Positive kernels for the spin-1 chain with XX couplings 2/(r² + 1) and short-range Ising bonds

Each site n ∈ ℤ has a spin Sₙ of length 1 (ħ = 1), and

H = Σₙ Σᵣ J(r) (SˣₙSˣₙ₊ᵣ + SʸₙSʸₙ₊ᵣ) + Σₙ [SᶻₙSᶻₙ₊₁],

with J(r) = 2/(r² + 1) for every r ≥ 1. Bound the ground-state energy per site, e, with no cut-off on the range.

Bounds are rounded outwards (lower ones down, upper ones up), and each term of a lower bound is rounded down. Gaps and percentages come from the printed numbers.

For a block of ℓ adjacent spins with total spin T, let Q(ℓ) = (Tˣ)² + (Tʸ)² ≥ 0. Summed over positions, it holds each pair at distance r < ℓ with weight 2(ℓ − r), and each [(Sˣₙ)² + (Sʸₙ)²] with weight ℓ. Since J = 1, 2/5, 1/5, 2/17, 1/13, 2/37, … is convex, the numbers a(ℓ) = [J(ℓ − 1) − 2J(ℓ) + J(ℓ + 1)]/2 are positive: a(4) = 23/1105, a(5) = 73/8177, a(6) ≈ 0.00441, a(7) ≈ 0.00241, …. Per site, the sum of a(ℓ)Q(ℓ) over ℓ ≥ 4 is ½G(0) [(Sˣₙ)² + (Sʸₙ)²] + Σᵣ G(r) [SˣₙSˣₙ₊ᵣ + SʸₙSʸₙ₊ᵣ], where G equals J for r ≥ 3 and continues inwards along a straight line, G(2) = 24/85, G(1) = 31/85 and G(0) = 38/85. G is called a positive kernel because this operator is nonnegative.

Taking that operator out of H leaves J − G = 54/85 at r = 1 and 2/17 at r = 2, the short-range terms, and the self-energy −(19/85) [(Sˣₙ)² + (Sʸₙ)²]. This is the sum of the translates of

K = (27/85) (Sˣ₁Sˣ₂ + Sʸ₁Sʸ₂ + Sˣ₂Sˣ₃ + Sʸ₂Sʸ₃) + (2/17) (Sˣ₁Sˣ₃ + Sʸ₁Sʸ₃) + (1/2) (Sᶻ₁Sᶻ₂ + Sᶻ₂Sᶻ₃) − (19/255) [(Sˣ₁)² + (Sʸ₁)² + (Sˣ₂)² + (Sʸ₂)² + (Sˣ₃)² + (Sʸ₃)²],

and so at least K's lowest level per site. The sectors of K begin at −1.277 for total Sᶻ = 0 (7 states), −1.4378 for ±1 (6), −0.534 for ±2 (3) and 66/85 ≈ 0.776 for ±3 (1). So e ≥ −1.4378.

A matrix-product state of bond dimension 24, with blocks of over 49 spins bounded piecewise by Cauchy–Schwarz, gives e ≤ −1.293. It has ⟨Q(4)⟩ = 1.46, ⟨Q(5)⟩ = 1.66, ⟨Q(6)⟩ = 1.80, ⟨Q(7)⟩ = 1.97 and ⟨Q(12)⟩ = 2.74. Its Σ a(ℓ)⟨Q(ℓ)⟩ over 4 ≤ ℓ ≤ 49 is 0.070, which is 48% of the gap from −1.293 down to −1.4378.

Using only blocks with ℓ ≥ 6 gives G(0), …, G(4) ≈ 0.1913, 0.1684, 0.1455, 0.1227, 0.09979, so J − G ≈ 0.8316, 0.2545, 0.0773, 0.0179. Sharing each remaining term unevenly among its copies on five spins gives

K = 0.1 (Sˣ₁Sˣ₂ + Sʸ₁Sʸ₂) + 0.3 (Sˣ₂Sˣ₃ + Sʸ₂Sʸ₃) + 0.3316 (Sˣ₃Sˣ₄ + Sʸ₃Sʸ₄) + 0.1 (Sˣ₄Sˣ₅ + Sʸ₄Sʸ₅) + 0.2545 (Sˣ₂Sˣ₄ + Sʸ₂Sʸ₄) + 0.03865 (Sˣ₁Sˣ₄ + Sʸ₁Sʸ₄) + 0.03865 (Sˣ₂Sˣ₅ + Sʸ₂Sʸ₅) + 0.0179 (Sˣ₁Sˣ₅ + Sʸ₁Sʸ₅) + 0.2 Sᶻ₁Sᶻ₂ + 0.3 Sᶻ₂Sᶻ₃ + 0.3 Sᶻ₃Sᶻ₄ + 0.2 Sᶻ₄Sᶻ₅ − 0.1 [(Sˣ₁)² + (Sʸ₁)²] + 0.1044 [(Sˣ₃)² + (Sʸ₃)²] − 0.1 [(Sˣ₅)² + (Sʸ₅)²].

The lowest sectors of K begin at −1.322 for total Sᶻ = 0, −1.3457 for ±1, −1.017 for ±2 and −0.621 for ±3. So e ≥ −1.3457 − 0.0003 (rounding of the couplings) = −1.346.

Below, couplings that fit in a cluster are bounded by minimizing over density matrices with equal left and right marginals. The longer ones are each set to their least value, about −1.414 J(r), or absorbed in a kernel that equals J at those distances. It is the straight line, or an optimized one that may hold any squares of weighted sums of 25 adjacent spins. A gap is the distance to −1.293 as a fraction of |e| ≈ 1.293.

spins | ΣJ beyond the cluster | bond by bond | gap | straight line | gap | optimized | gap | its time
3 | 0.75 | −2.419 | 87% | −1.422 | 10% | −1.402 | 8.4% | 0.1 s
4 | 0.55 | −2.240 | 73% | −1.397 | 8.0% | −1.381 | 6.8% | 0.1 s
5 | 0.44 | −1.939 | 50% | −1.342 | 3.8% | −1.335 | 3.2% | 0.4 s

Altogether −1.335 ≤ e ≤ −1.293. The lower bound comes from the table's optimized entry for five spins, by a separate certificate that is not printed. On five spins the optimized kernel leaves a gap of 0.042, 15 times smaller than the 0.646 from bounding far bonds one by one. The kernels there, and the uncertified means of SˣₙSˣₙ₊ᵣ + SʸₙSʸₙ₊ᵣ, are:

r | J | straight-line G | optimized G | mean with the optimized G | in the trial state
0 | – | 0.191 | 0.160 | – | –
1 | 1.0 | 0.168 | 0.149 | −0.669 | −0.653
2 | 0.40 | 0.146 | 0.131 | 0.232 | 0.218
3 | 0.20 | 0.123 | 0.115 | −0.164 | −0.113
4 | 0.12 | 0.100 | 0.098 | 0.128 | 0.056